Ground state of 3 logarithmic charges on the interval (−1, 3) beside 3 fixed charges

3 classical unit charges move on the interval (−1, 3), with the pair energy −ln|x − x′|. Each also has the energy U(x) = −5 ln|x + 1| − (1/2) ln|x| − 3 ln|x − 3|, from a charge 5 fixed at −1, a charge 1/2 fixed at 0 and a charge 3 fixed at 3. Find the lowest energy E₀, and how many charges lie on each side of 0.

Bounds, including the cost of any other n, are rounded outwards (lower ones down, upper ones up). Gaps come from the printed bounds.

With the order fixed, and the number n of charges left of 0, every term is convex, so the energy lies above its tangent plane and a stationary point is that sector's minimum. Following Stieltjes, let y = Π(x − x_i). The force on x_i from the other mobile charges is y″/(2y′), and must equal U′ = −5/(x + 1) − (1/2)/x − 3/(x − 3). So (x³ − 2x² − 3x)y″ + (17x² − 26x − 3)y′ vanishes at all 3 zeros of y, and is a multiple of y. The leading power fixes the factor as 57x + λ, with λ still free.

Moving 57xy to the left leaves a tridiagonal eigenvalue problem for λ:
1 ↦ −57x
x ↦ −40x² − 26x − 3
x² ↦ −21x³ − 56x² − 12x
x³ ↦ −90x³ − 27x²
The leading minors of λ minus this matrix, by the three-term recursion, are
λ
λ² + 26λ − 171
λ³ + 82λ² + 805λ − 9576
λ⁴ + 172λ³ + 7618λ² + 48132λ − 764883

The last has 4 real roots. Each gives a y with a different n, as isolating its zeros in interval arithmetic shows, so every sector is covered. Σx and E use the unrounded zeros.
λ | Σx | zeros | n | E, at least
−103.7 | −0.652 | −0.428, −0.187, −0.037 | 3 | 0.6811
−56.521 | 1.594 | −0.302, −0.062, 1.959 | 2 | −8.8075
−18.742 | 3.393 | −0.134, 1.375, 2.153 | 1 | −14.2581
6.963 | 4.617 | 0.808, 1.568, 2.241 | 0 | −16.371641
Each sector attains its E, so −16.371641 ≤ E₀ ≤ −16.371640, with n = 0. Any other n costs at least 2.1 more. For n = 0, y ≈ x³ − 4.617x² + 6.593x − 2.841.

Cluster bounds, for comparison. Averaging over all subsets of m charges, E is 6/(m(m − 1)) times the mean energy of a subset in the weaker field tU, with t = (m − 1)/2. The same equation gives a subset's minimum. The last column is the gap per pair, relative to the unit coupling.
m | t | best positions | minimum | factor | lower bound | gap
2 | 1/2 | 0.937, 2.14 | −5.73217 | 3 | −17.197 | 28%